A Peierls distortion of the extended Hubbard model on the chain at n = 1

Spin-½ electrons move on an infinite one-dimensional lattice with sites A and B in each cell. Each cell's bonds, with the far end's cell offset in brackets, are A–B, B–A(1). Each site has two bonds.

  H = Σ_bonds [−t T_ij + V q_i q_j] + Σ_sites (U/2) q_i²,

with T_ij = Σ_σ (c†_iσ c_jσ + h.c.) and q_i = n_i − 1. Here t = 1, V = 1.5 and U = 6. There is n = 1 electron per site, and e is the ground-state energy per site. A static distortion multiplies t by 1 + u on A–B, and by 1 − u on B–A(1), at an elastic cost Ku² per site, with |u| ≤ 1. For which K does the minimum of Φ = e(u) + Ku² provably lie at u ≠ 0, and where?

Bounds on e, Φ and |u| are rounded outwards (lower ones down, upper ones up), and the limits on K down. Gaps come from the printed numbers.

Lower bounds come from Anderson's argument. In a symmetry-averaged state equivalent terms have equal means, so one cell of H has the same mean as any cluster operator h with the same total coefficient for each type of term. That mean is at least the lowest level of h over all particle numbers. All sites are equivalent. At u ≠ 0 only the symmetries that keep the distortion count, so some types split. The coefficients are optimized on the sites A0 B0 A1 B1, and then on A0 B0 A1 B1 A2 B2 A3 B3, there with T_ij and S_i·S_j allowed on further pairs (S_i the spin at i), in 8 s a point. Sites are named by position, so B1 is site B of cell 1. Upper bounds are from matrix-product states of bond dimension up to 56. The gap between the two is given relative to the energy 0.5173 that the undistorted trial state gains over uncorrelated sites, filled at random so as to minimize just the on-site terms. These have energy 0.

At u = 0, with sites numbered from 1 as listed, the coefficients on four sites round to
  h = −(T_12 + T_34)/2 − T_23 + 0.45(q_1² + q_4²)/2 + 5.55(q_2² + q_3²)/2 + 1.5(q_1 q_2 + q_3 q_4)/2 + 1.5 q_2 q_3.
With 0, 1, 2, … electrons the lowest levels are about 9.00, 2.93, −0.55, −0.96, −1.243, −0.96, −0.55, 2.93, 9.00. The proved minimum gives e ≥ −1.2435/2 ≥ −0.6218.

At u = 0.5, the coefficients on four sites round to
  h = −1.5(T_12 + T_34)/2 − 0.5 T_23 + 0.89(q_1² + q_4²)/2 + 5.11(q_2² + q_3²)/2 + 1.5(q_1 q_2 + q_3 q_4)/2 + 1.5 q_2 q_3.
The levels are about 9.00, 3.56, 0.17, −0.80, −1.605, −0.80, 0.17, 3.56, 9.00. The proved minimum gives e ≥ −1.6049/2 ≥ −0.8025.

The table's other lower bounds, including all those on 8 sites, come from separate certificates that are not shown. Unless stated otherwise, what follows uses the better lower bound in each row.
u | lower bound, 4 sites | lower bound, 8 sites | upper bound | gap
0 | −0.6218 | −0.5313 | −0.5173 | 2.7%
0.1 | −0.6306 | −0.5504 | – | –
0.2 | −0.6560 | −0.5933 | −0.5911 | 0.43%
0.3 | −0.6949 | −0.6478 | −0.6467 | 0.21%
0.4 | −0.7445 | −0.7098 | −0.7092 | 0.12%
0.5 | −0.8025 | −0.7774 | −0.7770 | 0.077%
0.6 | −0.8674 | −0.8497 | −0.8495 | 0.039%
0.8 | −1.0144 | −1.0060 | −1.0059 | 0.019%
1 | −1.1809 | −1.1752 | – | –

The lattice distorts if some trial state has Φ below the lower bound at u = 0:
  u = 0.2: (−0.5313 + 0.5911)/0.2² proves it for K < 1.495
  u = 0.3: (−0.5313 + 0.6467)/0.3² proves it for K < 1.282
  u = 0.4: (−0.5313 + 0.7092)/0.4² proves it for K < 1.111
  u = 0.5: (−0.5313 + 0.7770)/0.5² proves it for K < 0.982
  u = 0.6: (−0.5313 + 0.8495)/0.6² proves it for K < 0.883
  u = 0.8: (−0.5313 + 1.0059)/0.8² proves it for K < 0.741
So u ≠ 0 for every K < 1.495. The bound from four sites would reach K < 0.632. If the trial energy at u = 0 were exact, the limit would be 1.845.

A symmetry reverses u, and e is concave in u since H is linear in it. So between grid points e lies above the chords of the lower bounds. At K = 1.2 the best trial state has Φ ≤ −0.5911 + 1.2 × 0.2² ≤ −0.5431.
range of u | slope of the chord | Φ is at least | verdict
0 to 0.1 | −0.191 | −0.5390 | excluded
0.1 to 0.2 | −0.429 | −0.5459 | possible
0.2 to 0.3 | −0.545 | −0.5462 | possible
0.3 to 0.4 | −0.62 | −0.5398 | excluded
0.4 to 0.5 | −0.676 | −0.5178 | excluded
0.5 to 0.6 | −0.723 | −0.4774 | excluded
0.6 to 0.8 | −0.7815 | −0.4177 | excluded
0.8 to 1 | −0.846 | −0.2380 | excluded
Solving for the crossings, and rounding outwards, leaves 0.13 ≤ |u| ≤ 0.28.

At K = 0.82, u = 0.4 gives Φ ≤ −0.5780, which leaves 0.34 ≤ |u| ≤ 0.45. At K = 2, u = 0 gives Φ ≤ −0.5173, which leaves |u| ≤ 0.19. At K = 7, u = 0 gives Φ ≤ −0.5173, which leaves |u| ≤ 0.07.